Blume–Emery–Griffiths model on the strained honeycomb lattice, with J₁, J₂, J₃, J₄, K₁ and D

The infinite strained honeycomb lattice has sites (0,0), (0,2), repeated with periods (1,3) and (−1,3), with metric R² = 4x² + y². Each site has a spin S = 0 or ±1, and H = Σ J SᵢSⱼ + Σ K Sᵢ²Sⱼ² + Σ D Sᵢ², counting each pair once, with couplings labelled by symmetry class.

class | R² | example | pairs per site
1 | 4 | (0,0) to (0,2) | 1/2
2 | 5 | (1,−1) to (0,0) | 1
3 | 13 | (0,0) to (1,3) | 2
4 | 16 | (0,0) to (2,0) | 1

Bound the ground-state energy per site, E₀, for (J₁, J₂, J₃, J₄, K₁, D) = (−10, 6, 6, 9, 4, 3), (6, 3, 4, 2, 5, 2), (4, −2, −2, 1, −2, 4) and (−10, −7, 2, 1, 5, 1).

With spatial averages Q = ⟨S²⟩, C = ⟨SᵢSⱼ⟩ and X = ⟨Sᵢ²Sⱼ²⟩, the energy per site is E = (1/2)J₁C₁ + J₂C₂ + 2J₃C₃ + J₄C₄ + (1/2)K₁X₁ + DQ. An inequality that holds in every state of a small cluster can be averaged over all the cluster's symmetry images. That makes it a linear constraint on these moments in any configuration, periodic or not. Below, a, b, c, … are the values on a cluster's sites, in order, and brackets give the classes of their pairs. Each step adds a constraint that the last optimum violates, and minimizes E again. The steps were picked from a wider search, with the final certificate known.

For (−10, 6, 6, 9, 4, 3), E = 3Q − 5C₁ + 6C₂ + 12C₃ + 9C₄ + 2X₁. Term by term, E ≥ −32 at the moments (Q, C₁, C₂, C₃, C₄, X₁) = (0, 1, −1, −1, −1, 0).
On the pair a (0,0), b (0,2) [in class 1], the integer N = a−b has ⟨N⟩ = 0 and ⟨N²⟩ = 2Q − 2C₁, so N(N−1) ≥ 0 gives L₁ = Q − C₁ ≥ 0. It was −1 at the last optimum; now linear programming gives E ≥ −29 at (1, 1, −1, −1, −1, 0).
On the sites of L₁, −ab + a²b² ≥ 0 in all 3² states, so L₂ = −C₁ + X₁ ≥ 0. It was −1; now E ≥ −27 at (0, 0, −1, −1, −1, 0).
On (1,−1), (0,0) [in class 2], a² + b² + 2ab ≥ 0 in all 3² states, so L₃ = Q + C₂ ≥ 0. It was −1, but (1, 1, −1, −1, −1, 1) still reaches −27.
On the triangle a (0,0), b (2,0), c (1,3) [ac, bc in class 3; ab in 4], ab + ac + bc ≥ −1 in all 3³ states, so L₄ = 1 + 2C₃ + C₄ ≥ 0. It was −2; now E ≥ −15 at (1, 1, −1, 0, −1, 1).
On (1,−1), (0,0), (2,0) [ab, ac in 2; bc in 4], ab + ac + bc ≥ −1 in all 3³ states, so L₅ = 1 + 2C₂ + C₄ ≥ 0. It was −2; now E ≥ −9 at (0, 0, 0, 0, −1, 0).
The certificate is E + 9 = 3L₁ + 2L₂ + 6L₄ + 3L₅, in which no term is negative. From above, a search of periodic cells suggests S = −1 where 3x − y ≡ 0, 10 mod 12; otherwise S = +1 (4-site cell). Per cell SᵢSⱼ sums to 2 over 2, 0 over 4, 0 over 8 and −4 over 4 pairs, and the moments are (1, 1, 0, 0, −1, 1), so E₀ = −9.
Relative to the ordering energy (a uniformly random configuration’s energy minus this one’s), 26/9 + 9 = 107/9, the gap went 193%, 168%, 151%, 151%, 50%, 0, and dropping one constraint reopens it to 25% (L₁), 17% (L₂), 101% (L₄) or 50% (L₅). The simpler choice of S = 0 everywhere has moments (0, 0, 0, 0, 0, 0), so the certificate's nonzero terms are L₄ = 1 and L₅ = 1, and it lies 6·1 + 3·1 = 9 above the lower bound.

For (6, 3, 4, 2, 5, 2), E = 2Q + 3C₁ + 3C₂ + 8C₃ + 2C₄ + (5/2)X₁. With L₁ to L₅, E ≥ −10 at (1, −1, −1, −1, 1, 0).
On the sites of L₁, ab + a²b² ≥ 0 in all 3² states, so L₆ = C₁ + X₁ ≥ 0. It was −1; now E ≥ −15/2 at (1, −1, −1, −1, 1, 1).
On (1,−1), (0,0), (0,2) [bc in 1; ab in 2; ac in 3], a² + c² + ab + 2ac + bc ≥ 0 in all 3³ states, so L₇ = 2Q + C₁ + C₂ + 2C₃ ≥ 0. It was −2; now E ≥ −14/3 at (1, 0, −2/3, −2/3, 1/3, 0).
On the sites of L₁, −a² − b² + a²b² ≥ −1 in all 3² states, so L₈ = 1 − 2Q + X₁ ≥ 0. It was −1; now E ≥ −10/3 at (1/2, 0, −1/3, −1/3, −1/3, 0).
On a (−1,−1), b (1,−1), c (0,0), d (0,2) [cd in 1; ac, bc in 2; ad, bd in 3; ab in 4], a² + b² + 4d² + 2ab + ac + 4ad + bc + 4bd + 2cd ≥ 0 in all 3⁴ states, so L₉ = 3Q + C₁ + C₂ + 4C₃ + C₄ ≥ 0. It was −1/2; now E ≥ −17/6 at (1, −1, −1/3, −1/3, −1/3, 1).
On a (−1,−1), b (1,−1), c (0,0), d (0,2), add these lines, whose means follow the arrows:
  2d² + a² + b² + c² → 5Q
  3cd → 3C₁
  2(ac + bc) → 4C₂
  3(ad + bd) → 6C₃
  2ab → 2C₄
Over 3⁴ states the least sum is 0, so L₁₀ = 5Q + 3C₁ + 4C₂ + 6C₃ + 2C₄ ≥ 0. It was −2; now E ≥ −13/6 at (1/2, 0, −1/6, −5/12, 1/3, 0).
The certificate is E + 13/6 = (1/3)L₆ + (1/3)L₇ + (13/6)L₈ + (4/3)L₉ + (1/3)L₁₀. Take S = −1 where 3x − 5y ≡ 0, 6, 14, 20 mod 36; S = +1 for 2, 18, 24, 32; otherwise S = 0 (12-site cell). Per cell SᵢSⱼ sums to −2 over 6, 0 over 12, −12 over 24 and 4 over 12 pairs, and the moments are (2/3, −1/3, 0, −1/2, 1/3, 1/3), so E₀ = −13/6.
Relative to the ordering energy, 22/9 + 13/6 = 83/18, the gap went 170%, 116%, 54%, 25%, 14%, 0, and dropping one constraint reopens it to 7.2% (L₆), 2.9% (L₇), 47% (L₈), 14% (L₉) or 14% (L₁₀). The simpler choice of S = −1 at (0,0), (2,2); S = +1 at (3,3), (1,5); otherwise S = 0, with periods (2,6), (−2,6) (8-site cell) has moments (1/2, 0, −1/4, −1/4, 0, 0), so the certificate's nonzero terms are L₇ = 1/4 and L₉ = 1/4, and it lies (1/3)·(1/4) + (4/3)·(1/4) = 5/12 above the lower bound.

For (4, −2, −2, 1, −2, 4), E = 4Q + 2C₁ − 2C₂ − 4C₃ + C₄ − X₁. With L₁ to L₁₀, E ≥ −10 at (0, −1, 1, 1, −1, 1).
On (0,0), (1,3) [in class 3], (b−a)(b−a−1) ≥ 0 gives L₁₁ = Q − C₃ ≥ 0. It was −1; now E ≥ −6 at (1/7, −1, 1, 1/7, −1, 1).
On the sites of L₃, (b−a)(b−a−1) ≥ 0 gives L₁₂ = Q − C₂ ≥ 0. It was −6/7, but (1, −1, 1, 1, −1, 1) still reaches −6.
On the sites of L₄, (2c−a−b)(2c−a−b−1) ≥ 0 gives L₁₃ = 3Q − 4C₃ + C₄ ≥ 0. It was −2; now E ≥ −4 at (1, −1, 1, 1, 1, 1).
On the sites of L₇, (b+c−2a)(b+c−2a−1) ≥ 0 gives L₁₄ = 3Q + C₁ − 2C₂ − 2C₃ ≥ 0. It was −2; now E ≥ −3 at (1, −1, 1/2, 1/2, −1, 1).
On the sites of L₇, b² + c² − ab − ac + bc − b²c² ≥ 0 in all 3³ states, so L₁₅ = 2Q + C₁ − C₂ − C₃ − X₁ ≥ 0. It was −1; now E ≥ −6/5 at (3/5, −1/5, 3/5, 1/5, −1, 1/5).
On the sites of L₉, N = c+3d−2a−2b has ⟨N⟩ = 0 and ⟨N²⟩ = 18Q + 6C₁ − 8C₂ − 24C₃ + 8C₄, so N(N−1) ≥ 0 gives L₁₆ = 9Q + 3C₁ − 4C₂ − 12C₃ + 4C₄ ≥ 0. It was −4; now E ≥ −4/9 at (25/27, −23/27, 0, 4/27, −1, 23/27).
On the sites of L₉, 2d² + ab − ac − 2ad − bc − 2bd + 2cd ≥ −1 in all 3⁴ states, so L₁₇ = 1 + 2Q + 2C₁ − 2C₂ − 4C₃ + C₄ ≥ 0. It was −4/9; now E ≥ −1/3 at (2/3, −2/3, −1/9, 1/9, −7/9, 2/3).
The certificate is E + 1/3 = (1/12)L₅ + L₁₅ + (1/6)L₁₆ + (1/4)L₁₇. Take S = −1 at (3,−1), (0,0), (2,2), (−1,3); S = +1 at (−1,−1), (2,0), (0,2), (3,3); otherwise S = 0, with periods (0,6), (6,0) (12-site cell). Per cell SᵢSⱼ sums to −4 over 6, −4 over 12, 8 over 24 and −4 over 12 pairs, and the moments are (2/3, −2/3, −1/3, 1/3, −1/3, 2/3), so E₀ = −1/3.
Relative to the ordering energy, 20/9 + 1/3 = 23/9, the gap went 378%, 222%, 222%, 143%, 104%, 34%, 4.3%, 0, and dropping one constraint reopens it to 3.4% (L₅), 46% (L₁₅), 13% (L₁₆) or 4.3% (L₁₇). The simpler choice of S = 0 everywhere has moments (0, 0, 0, 0, 0, 0), so the certificate's nonzero terms are L₅ = 1 and L₁₇ = 1, and it lies (1/12)·1 + (1/4)·1 = 1/3 above the lower bound.

For (−10, −7, 2, 1, 5, 1), E = Q − 5C₁ − 7C₂ + 4C₃ + C₄ + (5/2)X₁. With L₁ to L₁₇, E ≥ −23/2 at (1, 1, 1, −1, 1, 1).
On the sites of L₇, (2b−a−c)(2b−a−c−1) ≥ 0 gives L₁₈ = 3Q − 2C₁ − 2C₂ + C₃ ≥ 0. It was −2; now E ≥ −7 at (1, 1/2, 1, 0, −1, 1).
On the sites of L₅, (2a−b−c)(2a−b−c−1) ≥ 0 gives L₁₉ = 3Q − 4C₂ + C₄ ≥ 0. It was −2; now E ≥ −13/2 at (1, 0, 1, −1, 1, 1).
On the sites of L₇, b² + c² − ab + ac − bc − b²c² ≥ 0 in all 3³ states, so L₂₀ = 2Q − C₁ − C₂ + C₃ − X₁ ≥ 0. It was −1; now E ≥ −155/34 at (9/17, 1/17, 7/17, −9/17, 1/17, 1/17).
On the sites of L₉, 2c² + ab − 2ac + ad − 2bc + bd − 2cd ≥ −1 in all 3⁴ states, so L₂₁ = 1 + 2Q − 2C₁ − 4C₂ + 2C₃ + C₄ ≥ 0. It was −12/17; now E ≥ −4 at (1/2, 0, 1/2, −1/2, 1, 0).
On the sites of L₇, a² + b² − 2ab + ac − bc ≥ 0 in all 3³ states, so L₂₂ = 2Q − C₁ − 2C₂ + C₃ ≥ 0. It was −1/2; now E ≥ −7/2 at (3/5, 1/5, 1/5, −3/5, 1/5, 1/5).
The certificate is E + 7/2 = L₂ + (5/2)L₈ + L₂₀ + L₂₁ + L₂₂. Take S = +1 everywhere. Per cell SᵢSⱼ sums to 1 over 1, 2 over 2, 4 over 4 and 2 over 2 pairs, and the moments are (1, 1, 1, 1, 1, 1), so E₀ = −7/2.
Relative to the ordering energy, 16/9 + 7/2 = 95/18, the gap went 152%, 66%, 57%, 20%, 9.5%, 0, and dropping one constraint reopens it to 9.5% (L₂), 38% (L₈), 19% (L₂₀), 17% (L₂₁) or 9.5% (L₂₂).

The searches whose results were kept took 0.4 s.